Gap of a frustration-free condensate with 3 modes

N bosons with annihilators a, b, c have the Hamiltonian H/N, where H = B₁†B₁ + 2B₂†B₂ + B₃†B₃ + B₄†B₄ + 2B₅†B₅ + 2B₆†B₆ and
B₁ = 2a² − ac
B₂ = 4a² − c²
B₃ = 2ab − ac
B₄ = ab − b²
B₅ = ac − bc
B₆ = 2bc − c²
Bound the least nonzero level Δ as N → ∞.

All bounds are rounded outwards (lower ones down, upper ones up). The percentage width comes from the printed bounds.

H is a sum of positive terms hᵢⱼ, one for each pair of particles. On monomials in the creation operators it acts by differentiation, and is an integer matrix. Two particles: H = [[72,0,−2,0,0,−16], [0,5,−2,−2,0,0], [−4,−2,4,0,−2,0], [0,−1,0,2,0,0], [0,0,−2,0,10,−8], [−16,0,0,0,−4,8]] on a²,ab,ac,b²,bc,c². So a pair term has norm at most 75.912.

Upper bounds. A condensate φ on which every B vanishes has zero energy. Move one boson to an eigenvector of the weighted sum of ∇B∇Bᵀ/|φ|². That state is an eigenstate of H/N up to an error of order 1/√N, so each nonzero eigenvalue x is at least Δ. For example, by amplitudes a:b:c,
1:1:2 has [[47,−3,−22], [−3,15,−6], [−22,−6,14]]/2, x(x − 9)(x − 29) = 0, so Δ ≤ 9.

Lower bounds. H² sums products of pair terms that coincide (≥ 0), share one particle (T) or are disjoint (R ≥ 0). If T + tR ≥ κH for n particles and some fixed t, averaging over the n-subsets of N particles gives T + tR(n − 3)/(N − 3) ≥ κH(N − 2)/(n − 2). For large N the left side is at most H², so Δ ≥ κ/(n − 2). For n = 3, κ is the least generalized eigenvalue away from the zero mode. On the class of connected states on which H acts:
a³,a²b,a²c,ab²,abc,ac²,b³,b²c,bc²,c³: H = [[216,0,−4,0,0,−16,0,0,0,0], [0,82,−4,−2,−2,0,0,0,−16,0], [−12,−4,80,0,−2,−4,0,0,0,−48], [0,−2,0,12,−2,0,−6,0,0,0], [0,−4,−4,−4,19,−12,0,−6,0,0], [−48,0,−4,0,−6,16,0,0,−4,0], [0,0,0,−2,0,0,6,0,0,0], [0,0,0,0,−3,0,0,22,−8,0], [0,−16,0,0,0,−4,0,−8,28,−24], [0,0,−16,0,0,0,0,0,−8,24]], T = [[31128,8,−816,0,36,−2416,0,0,64,192], [24,1498,−604,−174,−42,104,12,4,−480,576], [−2448,−604,1744,12,−142,56,0,12,328,−1152], [0,−174,12,100,−40,24,−66,4,32,0], [216,−84,−284,−80,276,−224,12,−176,72,192], [−7248,104,56,24,−112,712,0,64,−120,48], [0,4,0,−22,2,0,30,0,0,0], [0,4,12,4,−88,64,0,288,−256,192], [192,−480,328,32,36,−120,0,−256,688,−816], [192,192,−384,0,32,16,0,64,−272,480]], κ = −0.3279
That proves nothing.

Lower bounds on Δ as n grows. Knabe's version uses only the n-particle gap ε and the pair term's norm, and the other columns are κ/(n − 2):
n | largest matrix | gap ε of H ≥ | Knabe (ε − 75.912)/(n − 2) | t = 0 | t = 1 | t = 100 | seconds
3 | 10 | 4.352 | none | fails (≈ −0.33) | fails (≈ −0.33) | fails (≈ −0.33) | 0.01
4 | 15 | 8.84 | none | 0.801 | 1.87 | 8.82 | 0.03
5 | 21 | 14.89 | none | 1.41 | 3.33 | 8.945 | 0.02
7 | 36 | 31.76 | none | 2.02 | 5.42 | 8.977 | 0.03
10 | 66 | 68.95 | none | 2.40 | 7.85 | 8.987 | 0.04
15 | 136 | 122.3 | 3.56 | 2.66 | 8.40 | 8.9929 | 0.08
25 | 351 | 212.6 | 5.94 | 2.85 | 8.68 | 8.9960 | 0.7

So 8.9960 ≤ Δ ≤ 9, a width of 0.044% of the upper bound. A worst state (uncertified) at n = 25, t = 100 has mean composition 16:19:65%, against 17:17:67% (100% in all before rounding) for the best condensate above.